The best order of 6 unequal inverse-square repellers on a ring

6 classical particles move on a circle of radius 1: 2 of kind A (charge q = 2), 1 of kind B (charge q = 3) and 3 of kind C (charge q = 9). A pair at chord distance r adds qq′/r². Find the order in the ground state, and enclose its energy E₀.

Bounds, including the cost of other orders, are rounded outwards (lower ones down, upper ones up), and the closest rival's energy down and its slack up. Percentages come from the printed bounds.

Clusters first. Each pair is best off diametrically opposite, which gives AA 1 × 1, AB 2 × 1.5, AC 6 × 4.5, BC 3 × 6.75, CC 3 × 20.25. So E₀ ≥ 112. The sum of a triple's three such pair energies has the minimum (certified as below) AAB 5.303 (×1), AAC 12.541 (×3), ABC 16.113 (×6), ACC 36.000 (×6), BCC 43.013 (×3), CCC 81.000 (×1). Each pair lies in 4 triples, and dividing the total by 4 gives E₀ ≥ 141.41. The 15 clusters of 4, divided by 6, give 169.92. The 6 clusters of 5, divided by 4, give 199.06.

In a fixed cyclic order a pair's angle θ stays between 0 and 2π, and with r = 2 sin(θ/2) its energy has a second derivative of at least (1/8)qq′. Under shifts δ with Σqδ = 0, the pairs' Taylor terms ½ × (1/8)qq′(δ − δ′)² add up to (17/8)Σqδ², as Σq = 34. So trial angles with net torques G (per radian) bound their whole order by E ≥ E_trial − Σ (2/17)G²/q. Take ACACBC at 0, 58, 116, 175, 238, 302 degrees. For each later particle, a row gives the distance, the pair energy and the torque on that particle, each calculated from the angles.
A₁ | 0.97, 19.146, 34.54 | 1.696, 1.39, 0.869 | 1.998, 4.509, 0.197 | 1.749, 1.961, −1.087 | 0.97, 19.146, −34.54
C₂ | 0.97, 19.146, 34.54 | 1.705, 27.854, 17.069 | 2, 6.75, 0 | 1.696, 28.157, −17.594
A₃ | 0.985, 18.558, 32.801 | 1.749, 1.961, 1.087 | 1.997, 4.512, −0.236
C₄ | 1.045, 24.725, 40.347 | 1.79, 25.284, 12.606
B₅ | 1.06, 24.037, 38.468
particle | G | slack
A₁ | 0.021 | 2.6×10⁻⁵
C₂ | 0.525 | 0.0036
A₃ | 1.757 | 0.18
C₄ | −2.886 | 0.11
B₅ | 1.879 | 0.14
C₆ | −1.296 | 0.022
The rows' pair energies sum to 46.152 + 81.907 + 25.031 + 50.009 + 24.037. The minimum for ACACBC is therefore in [226.68, 227.14].

trial for ACACBC | lower | upper | gap/E₀
equal spacing | 221.7 | 228.1 | 2.8%
equilibrium rounded to 5° | 214 | 228 | 6.2%
equilibrium rounded to 1° | 226.68 | 227.14 | 0.20%
equilibrium rounded to 0.1° | 227.11271 | 227.11282 | 4.8×10⁻⁵%
Measured from the final upper bound, the cluster bounds leave 51%, 38%, 25% and 12%.

The closest rival, ABCACC, taken at 0, 41, 103, 161, 219, 303, has the torques −0.533, −0.609, −0.258, −0.406, 0.228, 1.578, so it can't go below its energy less its slack, 229.072 − 0.076 = 228.996. Certifying all 6 orders (up to rotation and reflection) at their equilibria, in interval arithmetic, took 0.01 s.
rank | order | spacings, each to the nearest degree | E, at least
1 | ACACBC | 58, 58, 58, 64, 64, 58 | 227.11281
2 | ABCACC | 41, 62, 58, 58, 84, 57 | 229.06
3 | ABCCAC | 41, 62, 84, 58, 58, 56 | 229.08
4 | AACBCC | 36, 56, 63, 64, 84, 56 | 229.43
5 | ABACCC | 40, 40, 56, 84, 84, 56 | 231.68
6 | AABCCC | 35, 39, 61, 84, 84, 55 | 232.27
The first equilibrium's energy is at most 227.11282. So 227.11281 ≤ E₀ ≤ 227.11282, and the ground state is ACACBC. Any inequivalent order costs at least 1.9 more, about 0.84% of E₀.